A sum of squares for two coupled anharmonic coordinates

(a) A particle in two dimensions has H = −∇² + V with V = x⁴/2 + x³y + 9y⁴ − 9xy² + 9x² (ħ²/2m = 1). E₀ is its lowest energy. Enclose E₀ between a sum of squares and a Gaussian.
(b) As in (a), with V = x⁴ + x³y + 9y⁴ − 9xy² + 9x².
(c) As in (a), with V = 9x⁴ + x³y + 9y⁴ − 9xy² + 9x².

Bounds are rounded outwards (lower ones down, upper ones up). Gaps and percentages come from the rounded numbers as printed.

(a) For any real vector field W, H = ΣAᵢ†Aᵢ + U with Aᵢ = ∂ᵢ + Wᵢ and U = V + div W − |W|². So E₀ ≥ min U.

W = (2x, 2y) has div W = 4 and |W|² = 4x² + 4y², so
  U = x⁴/2 + x³y + 9y⁴ − 9xy² + 5x² − 4y² + 4
    = (1/2)(x² + xy − 5y²/2 + 1)² + (47/8)(10xy/47 + y² − 30x/47 − 8/47)² + (163/94)(xy + 75x/163 − 141y/326 − 27/163)² + (202/163)(x + 225y/808 − 165/404)² + (257/3232)(y + 54/257)² + 1579/514
and E₀ ≥ 1579/514 > 3.07.

W = (7x/3, 4y/3) has div W = 11/3 and |W|² = 49x²/9 + 16y²/9, so
  U = x⁴/2 + x³y + 9y⁴ − 9xy² + 32x²/9 − 16y²/9 + 11/3
    = (1/2)(x² + xy − y² + 5/9)² + (17/2)(xy/17 + y² − 9x/17 − 11/153)² + (8/17)(xy + 9x/16 − 37/72)² + (15/32)(x − 2/5)² + 1324/405
and E₀ ≥ 1324/405 > 3.26.

W = (5x/2 − 1/3, 11y/6) has div W = 13/3 and |W|² = 25x²/4 + 121y²/36 − 5x/3 + 1/9, so
  U = x⁴/2 + x³y + 9y⁴ − 9xy² + 11x²/4 − 121y²/36 + 5x/3 + 38/9
    = (1/2)(x² + xy − 3y²/4 + 1/4)² + (279/32)(4xy/93 + y² − 16x/31 − 493/2511)² + (29/124)(xy + 24x/29 − 172/783)² + (1/58)(x − 4/9)² + y²/4 + 5599/1458
and E₀ ≥ 5599/1458 > 3.84.

Upper bound. Let ψ² be Gaussian with covariance C = [[α, κ], [κ, β]] and mean (x₀, y₀), so that its kinetic energy is tr C⁻¹/4. Here ⟨V⟩ = x₀⁴/2 + 3x₀²α + 3α²/2 + x₀³y₀ + 3x₀²κ + 3x₀y₀α + 3ακ + 9y₀⁴ + 54y₀²β + 27β² − 9x₀y₀² − 9x₀β − 18y₀κ + 9x₀² + 9α. With α = 1/6, β = 1/6, κ = 0, x₀ = 0 and y₀ = 0, E₀ ≤ (3/2 + 3/2) + (1/24 + 3/4 + 3/2) = 127/24 < 5.30.

So 3.84 ≤ E₀ ≤ 5.30, a gap of 28% of the zero-point energy. Numerically (uncertified) E₀ ≈ 5.139. On the same scale the lower bounds 3.07, 3.26 and 3.84 miss it by 40%, 37% and 25%, and the upper by 3.1%.

(b) W = (2x, 2y) has div W = 4 and |W|² = 4x² + 4y², so
  U = x⁴ + x³y + 9y⁴ − 9xy² + 5x² − 4y² + 4
    = (x² + xy/2 − y² + 1/4)² + 8(xy/16 + y² − 15x/32 − 1/4)² + (55/32)(xy + 3x/22 − 24y/55)² + (477/176)(x + 2y/53 − 55/159)² + (179/1060)(y + 75/358)² + 8895/2864
and E₀ ≥ 8895/2864 > 3.10.

W = (5x/2, y) has div W = 7/2 and |W|² = 25x²/4 + y², so
  U = x⁴ + x³y + 9y⁴ − 9xy² + 11x²/4 − y² + 7/2
    = (x² + xy/2 − 3y²/4 + 1/8)² + (135/16)(2xy/45 + y² − 4x/9 − 7/90)² + (37/30)(xy + 5x/37 − 45y/74 − 1/37)² + (30/37)(x + y/8 − 17/48)² + (1/32)(y + 1/2)² + 319/96
and E₀ ≥ 319/96 > 3.32.

W = (8x/3 − 1/3, 11y/6) has div W = 9/2 and |W|² = 64x²/9 + 121y²/36 − 16x/9 + 1/9, so
  U = x⁴ + x³y + 9y⁴ − 9xy² + 17x²/9 − 121y²/36 + 16x/9 + 79/18
    = (x² + xy/2 − y²/2 − 1/18)² + (35/4)(xy/35 + y² − 16x/35 − 47/210)² + (26/35)(xy + 2x/13 − 35y/52 + 211/1872)² + (2/13)(x + y/2 − 1/8)² + (1/8)(y + 19/36)² + 10111/2592
and E₀ ≥ 10111/2592 > 3.90.

W = (−3y²/5 + 14x/5 − 1/5, 9y/5) has div W = 23/5 and |W|² = 9y⁴/25 − 84xy²/25 + 196x²/25 + 87y²/25 − 28x/25 + 1/25, so
  U = x⁴ + x³y + 216y⁴/25 − 141xy²/25 + 29x²/25 − 87y²/25 + 28x/25 + 114/25
    = (x² + xy/2 − 2y²/5 + 2/25)² + (212/25)(5xy/212 + y² − 17x/53 − 113/530)² + (289/530)(xy + 2x/17 − 53y/289 + 7/1445)² + (3/25)(x + 5y/51 − 43/255)² + (313/1734)(y + 107/7825)² + 814712/195625
and E₀ ≥ 814712/195625 > 4.16.

Upper bound. Here ⟨V⟩ = x₀⁴ + 6x₀²α + 3α² + x₀³y₀ + 3x₀²κ + 3x₀y₀α + 3ακ + 9y₀⁴ + 54y₀²β + 27β² − 9x₀y₀² − 9x₀β − 18y₀κ + 9x₀² + 9α. With α = 1/6, β = 1/6, κ = 0, x₀ = 0 and y₀ = 0, E₀ ≤ (3/2 + 3/2) + (1/12 + 3/4 + 3/2) = 16/3 < 5.34.

So 4.16 ≤ E₀ ≤ 5.34, a gap of 23% of the zero-point energy. Numerically (uncertified) E₀ ≈ 5.182. On the same scale the lower bounds 3.10, 3.32, 3.90 and 4.16 miss it by 40%, 36%, 25% and 20%, and the upper by 3.0%.

(c) W = (2x, 2y) has div W = 4 and |W|² = 4x² + 4y², so
  U = 9x⁴ + x³y + 9y⁴ − 9xy² + 5x² − 4y² + 4
    = 9(x² + xy/18 − y²/9)² + (80/9)(xy/160 + y² − 63x/160 − 9/32)² + (631/320)(xy + 7x/631 − 320y/631 + 5/631)² + (9141/2524)(x + 28y/9141 − 2485/9141)² + (4505/9141)(y + 20/901)² + 2729/901
and E₀ ≥ 2729/901 > 3.02.

W = (3x, y) has div W = 4 and |W|² = 9x² + y², so
  U = 9x⁴ + x³y + 9y⁴ − 9xy² − y² + 4
    = 9(x² + xy/18 − y²/6 − 1/9)² + (35/4)(xy/105 + y² − 12x/35 − 2/15)² + (104/35)(xy + x/104 − 105y/208 + 7/312)² + (101/104)(x + 3y/202 − 125/303)² + (49/202)(y + 8/49)² + 1570/441
and E₀ ≥ 1570/441 > 3.56.

W = (3x − 1/3, 2y) has div W = 5 and |W|² = 9x² + 4y² − 2x + 1/9, so
  U = 9x⁴ + x³y + 9y⁴ − 9xy² − 4y² + 2x + 44/9
    = 9(x² + xy/18 − y²/18 − 1/6)² + (323/36)(xy/323 + y² − 162x/323 − 75/323)² + (314/323)(xy + 9x/628 + 29/314)² + (933/1256)(x − 58/933)² + 11599/2799
and E₀ ≥ 11599/2799 > 4.14.

Upper bound. Here ⟨V⟩ = 9x₀⁴ + 54x₀²α + 27α² + x₀³y₀ + 3x₀²κ + 3x₀y₀α + 3ακ + 9y₀⁴ + 54y₀²β + 27β² − 9x₀y₀² − 9x₀β − 18y₀κ + 9x₀² + 9α. With α = 1/8, β = 1/6, κ = 0, x₀ = 1/20 and y₀ = 0, E₀ ≤ (2 + 3/2) + (70209/160000 + 3/4 − 3/40 + 459/400) < 5.77.

So 4.14 ≤ E₀ ≤ 5.77, a gap of 29% of the zero-point energy. Numerically (uncertified) E₀ ≈ 5.673. On the same scale the lower bounds 3.02, 3.56 and 4.14 miss it by 47%, 37% and 27%, and the upper by 1.7%.